Temple and Schur bounds for Fe₄ as a sulfide-bridged cubane

Sites 1, 3, 4 are Fe³⁺ (s = 5/2); site 2 is Fe²⁺ (s = 2). H = Σ J Sᵢ·Sⱼ over 6 bonds (model values, cm⁻¹):
J = 450 on 1–4
J = 400 on 1–3, 3–4
J = 110 on 2–3
J = 100 on 1–2
J = 80 on 2–4
Bound E(S), the lowest energy of total spin S, and find the ground state's spin.

Bounds are rounded outwards (lower ones down, upper ones up), and the squared elements w and the terms of Schur's sum are rounded up. Errors and differences come from the printed numbers.

With S(…) summing spins, H is H₀ = 450 S₁·S₄ + 400 S(1,4)·S₃ + 100 S(1,3,4)·S₂ plus V = 10 S₂·S₃ − 20 S₂·S₄. If S(1,4) and S(1,3,4) have spins a and b, H₀ has Kambe's levels ε = 25 a(a+1) + 150 b(b+1) + 50 S(S+1) − 5987.5. Piece by piece,
  10 S₂·S₃ ≥ −10×2×(5/2 + 1) = −70
  −20 S₂·S₄ ≥ −20×2×(5/2) = −100
So V ≥ −70 − 100 = −170.

By Weyl, a sector's nth level is at least its nth ε − 170; ρ is this bound for n = 2. Its first Kambe state has ⟨H⟩ = η ≥ E, where each bond of V adds J × projection factors × the dot product of the groups it joins. V's squared elements w to other states follow from 6j symbols, and only nonzero ones are listed. Temple gives E ≥ η − Σw/(ρ − η) if η < ρ. The Schur complement gives E ≥ L if L < ρ and Σ w/(ε − 170 − L) ≤ η − L.

S = 3/2, 17 multiplets: (a, b) = (2, 1/2) at ε = −5537.5, (3, 1/2) at −5387.5, (1, 3/2) at −5187.5, (2, 3/2) at −5087.5, …
  η = −5537.5 + 10×(7/3)×(−3/2) − 20×(−2/3)×(−3/2) = −5592.5, and ρ = −5557.5.
  To (3, 1/2) at −5387.5: w = 20²×27/4 = 2700
  To (1, 3/2) at −5187.5: w = 20²×24/5 = 1920
  To (2, 3/2) at −5087.5: w = (2×10 + 20)²×7/4 = 2800
  To (3, 3/2) at −4937.5: w = 20²×27/10 = 1080
  Temple: E ≥ −5592.5 − 8500/35 ≥ −5835.4, worse than Weyl's −5707.5.
  Schur: L = −5641 works, as 2700/83.5 + 1920/283.5 + 2800/383.5 + 1080/533.5 ≤ 32.34 + 6.78 + 7.31 + 2.03 = 48.46 ≤ 48.5.

S = 1/2, 10 multiplets: (a, b) = (1, 3/2) at ε = −5337.5, (2, 3/2) at −5237.5, (3, 3/2) at −5087.5, (4, 3/2) at −4887.5, …
  η = −5337.5 + 10×(7/5)×(−9/2) − 20×(−1/5)×(−9/2) = −5418.5, and ρ = −5407.5.
  To (2, 3/2) at −5237.5: w = 20²×1512/125 = 4838.4
  To (0, 5/2) at −4637.5: w = 20²×7/6 < 466.7
  To (1, 5/2) at −4587.5: w = (2×10 + 20)²×7/50 = 224
  To (2, 5/2) at −4487.5: w = 20²×224/375 < 239
  Temple: E ≥ −5418.5 − 5768.1/11 ≥ −5942.9, worse than Weyl's −5507.5.
  Schur: L = −5483.5 works, as 4838.4/76 + 466.7/676 + 224/726 + 239/826 ≤ 63.67 + 0.7 + 0.31 + 0.29 = 64.97 ≤ 65.

S = 5/2, 21 multiplets: (a, b) = (2, 1/2) at ε = −5287.5, (3, 1/2) at −5137.5, (1, 3/2) at −4937.5, (2, 3/2) at −4837.5, …
  η = −5287.5 + 10×(7/3) − 20×(−2/3) = −31505/6, between −5250.84 and −5250.83, and ρ = −5307.5.
  To (3, 1/2) at −5137.5: w = 20²×3 = 1200
  To (1, 3/2) at −4937.5: w = 20²×112/15 < 2987
  To (2, 3/2) at −4837.5: w = (2×10 + 20)²×49/18 < 4356
  To (3, 3/2) at −4687.5: w = 20²×21/5 = 1680
  Temple fails, as η ≥ ρ.
  Schur: L = −5331.4 works, as 1200/23.9 + 2987/223.9 + 4356/323.9 + 1680/473.9 ≤ 50.21 + 13.35 + 13.45 + 3.55 = 80.56 ≤ 80.56.

Diagonalization certifies −5614.2178 ≤ E(3/2) ≤ −5614.2177. Errors from that upper end, relative to η − E ≈ −5592.5 + 5614.2177 = 21.7177, with Schur and Ritz keeping the lowest Kambe states exactly:
  Weyl: ≥ −5707.5 (430%)
  Temple: ≥ −5835.4 (1018%)
  1 state: ≥ −5641 (123%), ≤ −5592.5 (100%)
  2 states: ≥ −5619.6 (25%), ≤ −5602.1 (56%)
  3 states: ≥ −5616.3 (9.6%), ≤ −5607.2 (32%)
  5 states: ≥ −5614.262 (0.20%), ≤ −5614.05 (0.77%)
  9 states: ≥ −5614.2228 (0.023%), ≤ −5614.180 (0.17%)
Second-order perturbation theory, −5592.5 − 2700/150 − 1920/350 − 2800/450 − 1080/600 ≈ −5624.0, is too low by 45% of η − E.

For other spins Weyl gives E(7/2) ≥ −4757.5 from (1, 3/2), E(9/2) ≥ −3607.5 from (0, 5/2), E(11/2) ≥ −1957.5 from (1, 7/2), and no less for the rest. So S = 3/2 is lowest, by between −5483.5 + 5614.2177 = 130.7177 and −5418.5 + 5614.2178 = 195.7178 cm⁻¹.